Pairing of 32 active spin-½ fermions in momentum shells of a periodic square: quasi-spin bounds

Above five frozen levels, the model keeps six levels at ε = 0, 1, 2, 5, 8, 9 (in model units), with room for Ω = 4, 4, 8, 8, 4, 8 time-reversed pairs. All 32 spin-½ fermions are paired (seniority 0). With p_j pairs in level j, and S₊ = Σ S_j₊ creating a pair in any state,
H = 2 p₂ + 4 p₃ + 10 p₄ + 16 p₅ + 18 p₆ − G S₊S₋, G = 1.5.
Bound the lowest energy E in this sector.

Bounds are rounded outwards (lower ones down, upper ones up), and the terms that go into them to the safe side. Gaps come from the printed numbers, unless stated otherwise.

The levels are quasi-spins 2, 2, 4, 4, 2, 4, with S_j₊S_j₋ = p_j(Ω_j − p_j + 1). The Fermi sea p = (4, 4, 8, 0, 0, 0) gives E ≤ 40 − 1.5·(4·1 + 4·1 + 8·1) = 16. The total quasi-spin is ≤ 18, so its Casimir gives S₊S₋ ≤ 16·21 = 336 and E ≥ 40 − 1.5·336 = −464. The state φ that attains 336 fills each level to 4/9, and has energy (4/9)·328 − 504 ≤ −358.2.

Pair vibrations (RPA). Close the lowest three levels, with 16 pairs and energy 40. Let b = S_j₋/√Ω_j above and S_j₊/√Ω_j below. Then b†b is at most the number of excitations and [b, b†] ≤ 1, so Bogoliubov's sum of squares for true bosons, if stable, still bounds H from below. Give the bosons the coupling 0.12, and bound the other 1.38 of G by the Casimir. The modes solve
4/z + 4/(z − 2) + 8/(z − 4) + 8/(10 − z) + 4/(16 − z) + 8/(18 − z) = 1/0.12.
At z = 6.28 the left side is at most 0.637 + 0.935 + 3.509 + 2.151 + 0.412 + 0.683 < 1/0.12, so this chemical potential is stable, and the roots below that are ≤ 0.36, 2.41 and 6.28. Their shifts from the closed levels give the zero-point energy, so E ≥ 40 − (0.36 − 0) − (2.41 − 2) − (6.28 − 4) − 1.38·336 ≥ −426.8.

Schur complement. The state φ draws 16 of 36 places without replacement, so its energy variance is (16·20/35)·[4560/36 − (328/36)²] ≤ 399.13. Orthogonal to φ the quasi-spin is ≤ 17, so S₊S₋ ≤ 15·20 and H ≥ 40 − 1.5·300 = −410. With φ's energy rounded down, the lower root of (−358.23 − E)(−410 − E) = 399.13 gives E ≥ −416.9.

Barta. No off-diagonal element of H is positive, so E is at least the least local energy Hψ/ψ of any ψ > 0. With the amplitude Π x_j^p_j on each placement of the 16 pairs, Hψ/ψ = Σ 2ε_j p_j − G[16 + (Σ p_j/x_j)(Σ (Ω_j − p_j) x_j)]. For x = 1, 0.972, 0.934, 0.828, 0.749, 0.725, the five lowest of the 6,438 fillings p and the highest are
(0, 0, 0, 8, 4, 4): 216 − 1.5·(16 + 20.519532·18.26) ≥ −370.03
(0, 0, 0, 8, 3, 5): 218 − 1.5·(16 + 20.5638·18.284) ≥ −369.99
(4, 0, 4, 8, 0, 0): 96 − 1.5·(16 + 17.9445·16.42) ≥ −369.98
(0, 0, 0, 8, 2, 6): 220 − 1.5·(16 + 20.608·18.308) ≥ −369.94
(0, 0, 0, 4, 4, 8): 248 − 1.5·(16 + 21.2059·18.672) ≥ −369.94
(0, 4, 5, 0, 0, 7): 154 − 1.5·(16 + 19.1238·17.147) ≥ −361.88
So E ≥ −370.03.

Two-level pieces. Write H as a sum of five pieces, each with one step of the spectrum and a share of G, so that E is at least the sum of their minima. With q pairs above level k, a piece is tridiagonal in q, for two quasi-spins that Perron–Frobenius makes maximal.
k | piece | quasi-spins | q | lowest ≥
1 | 2 q − 0.12 S₊S₋ | 2, 16 | 12 to 16 | −12.72
2 | 2 q − 0.15 S₊S₋ | 4, 14 | 8 to 16 | −26.70
3 | 6 q − 0.555 S₊S₋ | 8, 10 | 0 to 16 | −137.23
4 | 6 q − 0.525 S₊S₋ | 12, 6 | 0 to 12 | −148.21
5 | 2 q − 0.15 S₊S₋ | 14, 4 | 0 to 8 | −44.42
Piece 1 has diagonal (−6.72, −5.92, −4.64, −2.88, −0.64) and off-diagonal −0.12·(√1040, √1596, √1620, √1088). Shifted by 12.72, its pivots are 6.00, 4.30, 2.74, 1.33, 0.27 > 0.
Summing all five, E ≥ −369.28.

The projected BCS state (S₁₊ + 0.96 S₂₊ + 0.93 S₃₊ + 0.83 S₄₊ + 0.74 S₅₊ + 0.72 S₆₊)¹⁶|0⟩/16! has a squared norm of about 4.35×10⁷, the t¹⁶ coefficient of (1 + t)⁴ (1 + 0.9216 t)⁴ (1 + 0.8649 t)⁸ (1 + 0.6889 t)⁸ (1 + 0.5476 t)⁴ (1 + 0.5184 t)⁸. It has ⟨p⟩ ≈ 2.12, 2.04, 3.94, 3.48, 1.51, 2.92 and, from unrounded values, Σ 2ε_j⟨p_j⟩ ≤ 131.2569 and ⟨S₊S₋⟩ ≥ 331.22378, so E ≤ 131.2569 − 1.5·331.22378 ≤ −365.578. Barta's least and greatest local energies Hψ/ψ for a converged ψ > 0 (6,438 components, 0.2 s) give −365.585 ≤ E ≤ −365.584, with ⟨p⟩ ≈ 2.12, 2.05, 3.94, 3.48, 1.52, 2.90. That upper bound is a gain of 381.584 on the sea, of which this projected state misses 0.0016%.

The column G = 1.5 gives the gap from each lower bound above to −365.584, as a share of that gain. The other two use their own gains, and retuned, unrounded bounds.
method | G = 0.375 | G = 1.5 | G = 6 | time
Casimir | 182% | 26% | 5.7% | <1 ms
bosons | 91% | 16% | 3.6% | 0.2 s
Schur | 160% | 13% | 0.092% | <1 ms
Barta | 27% | 1.2% | 0.061% | 80 ms
two-level pieces | 26% | 0.97% | 0.051% | 0.1 s